The Ising ferromagnet in a field on a three-dimensional net with coordination 5 and 6, from its Lee–Yang zeros

The infinite net has sites A, B, C and D in each cell (r₁,r₂,r₃). The bonds are A–A(0,0,1), A–B, A–B(−1,0,0), A–C, A–C(0,−1,0), B–B(0,0,1), B–D, B–D(0,−1,0), C–C(0,0,1), C–D, D–D(0,0,1) and their translates, where a bare letter means cell 0. Relative to all spins up, each bond of unlike spins has weight u = e^(−2βJ) = 3/5, and each down spin z = e^(−2βh) = 2/3. Bound p = lim (ln Z)/N per site.

Bounds are rounded outwards (lower ones down, upper ones up), and the table's gaps come from the printed numbers.

By Lee and Yang all zeros lie at z = e^(iθ), so p is the mean of g(x) = ½ ln(1/9 + (2/3)x) over x = 2 − 2cos θ in [0, 4], and g's derivatives alternate in sign. The cluster expansion p = Σ bₖzᵏ gives cₖ = ⟨cos kθ⟩ = −k bₖ, and then ⟨x⟩ = 2 − 2c₁, ⟨x²⟩ = 6 − 8c₁ + 2c₂, and so on.

A cell has two sites of coordination 5 and two sites of coordination 6, eleven bonds, no triangles and nine four-rings. Expanding the density of down spins on Weitz's tree of self-avoiding walks gives, per cell of four sites:
4b₁ = 2u⁵ + 2u⁶, so c₁ ≈ −0.06221
4b₂ = 3u⁸ + 4u⁹ − 4u¹¹ − 5u¹², so c₂ ≈ −0.03265
4b₃ = 6u¹¹ + 14u¹² − 20u¹⁴ − (82/3)u¹⁵ − 14u¹⁶ + 22u¹⁷ + (62/3)u¹⁸, so c₃ ≈ −0.01919
4b₄ = u¹² + 16u¹⁴ + 48u¹⁵ + (21/2)u¹⁶ − 96u¹⁷ − 150u¹⁸ − 88u¹⁹ + 120u²⁰ + 280u²¹ + 106u²² − 144u²³ − (209/2)u²⁴, so c₄ ≈ −0.01369
4b₅ = 4u¹⁵ + 8u¹⁶ + 44u¹⁷ + 174u¹⁸ + 86u¹⁹ − 466u²⁰ − 814u²¹ − 480u²² + 646u²³ + 2082u²⁴ + (7762/5)u²⁵ − 1212u²⁶ − 2528u²⁷ − 696u²⁸ + 1010u²⁹ + (2952/5)u³⁰, so c₅ ≈ −0.01011
4b₆ = u¹⁶ + 19u¹⁸ + 60u¹⁹ + 161u²⁰ + 580u²¹ + 474u²² − 2052u²³ − 4713u²⁴ − 2480u²⁵ + 4412u²⁶ + (38248/3)u²⁷ + 13237u²⁸ − 5860u²⁹ − 27162u³⁰ − 17596u³¹ + 12861u³² + (65876/3)u³³ + 4289u³⁴ − 7360u³⁵ − (10739/3)u³⁶, so c₆ ≈ −0.008049
The next cₖ are about −0.00658, −0.00556.

For k = 0, 1, …, the moments mₖ = ⟨xᵏ⟩ begin 1, 33194/15625, then about 6.43236, 21.5128, 75.4185, 271.765. The means of (4 − x)xᵏ begin 29306/15625, then about 2.06530, 4.21664, 10.6327, 29.9093. These means, and the rules and series below, use the unrounded cₖ.

A Gauss, Radau or Lobatto rule replaces the spectrum by a few weighted nodes with the same moments up to order K, fixing none, one or both ends of x's range as nodes. The others are the roots of a polynomial that is orthogonal under the weight which vanishes at those ends. The rule integrates a Hermite interpolant of g, whose remainder has one sign, so rules with a node at 0 give lower bounds and the others upper bounds.
K = 1: Lobatto gives 0.4689 g(0) + 0.5311 g(4) ≈ −0.515 + 0.271, so p ≥ −0.244.
   Gauss gives g(2.124), so p ≤ 0.212.
K = 2: Radau gives 0.2984 g(0) + 0.7016 g(3.028) ≈ −0.328 + 0.265, so p ≥ −0.063.
   Radau gives 0.6470 g(1.101) + 0.3530 g(4) ≈ −0.054 + 0.180, so p ≤ 0.126.
K = 3: Lobatto gives 0.21600 g(0) + 0.51655 g(2.042) + 0.26745 g(4) ≈ −0.2373 + 0.0999 + 0.1366, so p ≥ −0.001.
   Gauss, from the roots of x² − 4.0891x + 2.2545, gives 0.4712 g(0.6569) + 0.5288 g(3.432) ≈ −0.1413 + 0.2314, so p ≤ 0.091.
K = 4: Radau, from the roots of x² − 5.048x + 5.158, gives 0.16796 g(0) + 0.40497 g(1.423) + 0.42707 g(3.625) ≈ −0.185 + 0.012 + 0.198, so p ≥ 0.025.
   Radau, from the roots of x² − 3.0836x + 1.1473, gives 0.36735 g(0.4328) + 0.41888 g(2.651) + 0.21377 g(4) ≈ −0.168 + 0.132 + 0.109, so p ≤ 0.073.

Gaps are relative to the last row's midpoint, p ≈ 0.0517.
K | p ≥ | p ≤ | gap/p
5 | 0.037 | 0.064 | 52%
6 | 0.043 | 0.059 | 31%
7 | 0.0472 | 0.0559 | 17%
8 | 0.0491 | 0.0543 | 10%
These rules and 8 exact moments took 2 s. Up to K = 3 the lower rules don't beat the trivial p ≥ 0. The cluster expansion begins with about 0.04147 + 0.007256 + 0.001896 + 0.0006762 ≈ 0.05130. Over a range of z, until the bounds grow wide, K = 8 gives:
z | p ≥ | p ≤
1/10 | 0.006390 | 0.006391
1/4 | 0.016687 | 0.016689
1/2 | 0.03609 | 0.03649
2/3 | 0.0491 | 0.0543

The magnetization is M = ⟨(5/9)/(1/9 + (2/3)x)⟩. That function's derivatives have the opposite signs, so the K = 8 rules swap sides and give 0.823 ≤ M ≤ 0.913. Using only |cₖ| ≤ 1 beyond order 8 would leave a gap of 0.015 in p, 2.9 times the one in the row K = 8.